Torsional levels of vinyl cyanate

Let φ be the C–C–O–C dihedral angle of vinyl cyanate (SMILES C=COC#N). In cm⁻¹, on 2π-periodic functions,

H = −(d/dφ)F(d/dφ) + V, F = 2.33 + 0.95 cos φ + 0.51 cos 2φ + 0.15 cos 3φ,
V = 865 − 105 cos φ − 587 cos 2φ − 164 cos 3φ − 9 cos 4φ.

V was fitted to MP2/def2-TZVPP energies along a relaxed scan (rms error 2 cm⁻¹), and F to the inverse reduced moment of inertia; the rounded numbers define H. Let E₀ < E₁ < … be the levels whose states are even in φ. Bound the ground level E₀ and the spacings above it, and find what they prove about the shape of vinyl cyanate. All claims are about this model, not about experiment.

Bounds, including derived ones, the tabulated min U and any figure marked "at least", are rounded outwards (lower ones down, upper ones up). Percentages come from the printed numbers.

Between 0° and 180°, V peaks at 81° (1474.0). The well at 0° has V = 0.00 and V″ = 4073.0, so its harmonic quantum is √(2·3.9400·4073.0) = 179.15 and its harmonic ground level 89.58. The well at 180° has V = 538.00 and V″ = 911.00, so its harmonic quantum is √(2·1.7400·911.00) = 56.31 and its harmonic ground level 566.16.

For any S(φ), Barta's inequality with exp S gives E₀ ≥ min U, where U = V − (FS′)′ − FS′². A cosine series S makes U a polynomial in cos φ, whose minimum is checked by Sturm's theorem.

S = 21.9 cos φ gives U ≈ 367.405 − 155.479 cos φ − 133.035 cos 2φ − 69.310 cos 3φ + 58.720 cos 4φ + 17.985 cos 5φ, with the minima 85.782 at 9° and 381 at 132°.

S = 25.19 cos φ − 0.82 cos 2φ gives a U with the minima 86.073 at 9° and 87.181 at 122°.

S = 25.85097 cos φ − 0.32189 cos 2φ − 0.29029 cos 3φ gives a U with the minima 86.48615 at 0°, 86.48631 at 15° and 86.48622 at 110°.

cosines in S | best min U found | distance to the upper bound 86.496003, relative to the zero-point energy 86.5 | time
1 | 85.78 | 0.83% | 80 ms
2 | 86.07 | 0.49% | 100 ms
3 | 86.4861 | 0.011% | 200 ms
4 | 86.495904 | 0.00011% | 400 ms

Excited levels need another argument. Keep cos mφ for m ≤ M. Within the omitted waves H ≥ 1.74m², and only the first 4 of them couple back, so a finite matrix bounds every level from below. That floor passes E₂ only from m ≈ √(566.4/1.74) = 18.0. The upper ends are Ritz values, and the results after this table use M = 30. Rows that would repeat the one above are left out.

M | E₀ | E₂ | time
6 | [−89, 112] | [139, 680] | 7 ms
12 | [85.4, 86.7] | [265, 567] | 10 ms
18 | [86.495935, 86.496034] | [560.9, 566.5] | 20 ms
24 | [86.496002, 86.496003] | [566.402271, 566.402272] | 20 ms

In this table Barta's bound with 4 cosines is passed at M = 18. The lowest harmonic level, 89.58, is too high by at least 3.0.

With E₁ in [420.0931, 420.0932], the spacing E₁ − E₀ is 333.59 to 333.60. The same truncation works in the other sector, where the bounds are subtracted before rounding. Among sin mφ, the lowest level is 170.99 to 171.00 above E₀. E₀ is about 1387.5 below the lowest peak, at 81°.

Which levels belong to the well at 180°? A Ritz vector's residual, over the certified distance to the neighbouring levels, bounds the error in any probability (Davis–Kahan), here by 3×10⁻⁸. The weights from 81° to 180°, with its symmetric images, are:

level | energy | weight
E₀ | [86.496002, 86.496003] | ≤ 0.001
E₁ | [420.0931, 420.0932] | ≤ 0.001
E₂ | [566.402271, 566.402272] | ≥ 0.999

So E₂ is the first of these levels to lie mostly in that range, and it is below the well's rim, 1474.0. That conformer of vinyl cyanate is 479.90 to 479.91 cm⁻¹ above the ground level. Against the well at 0°, the minima alone would say 538.00, and the harmonic levels 476.58.

Gaps and ratios use the printed bounds unless stated. Intermediate decimals and uncertified values are each rounded from full precision, but the harmonic levels and the differences between wells use the printed ones.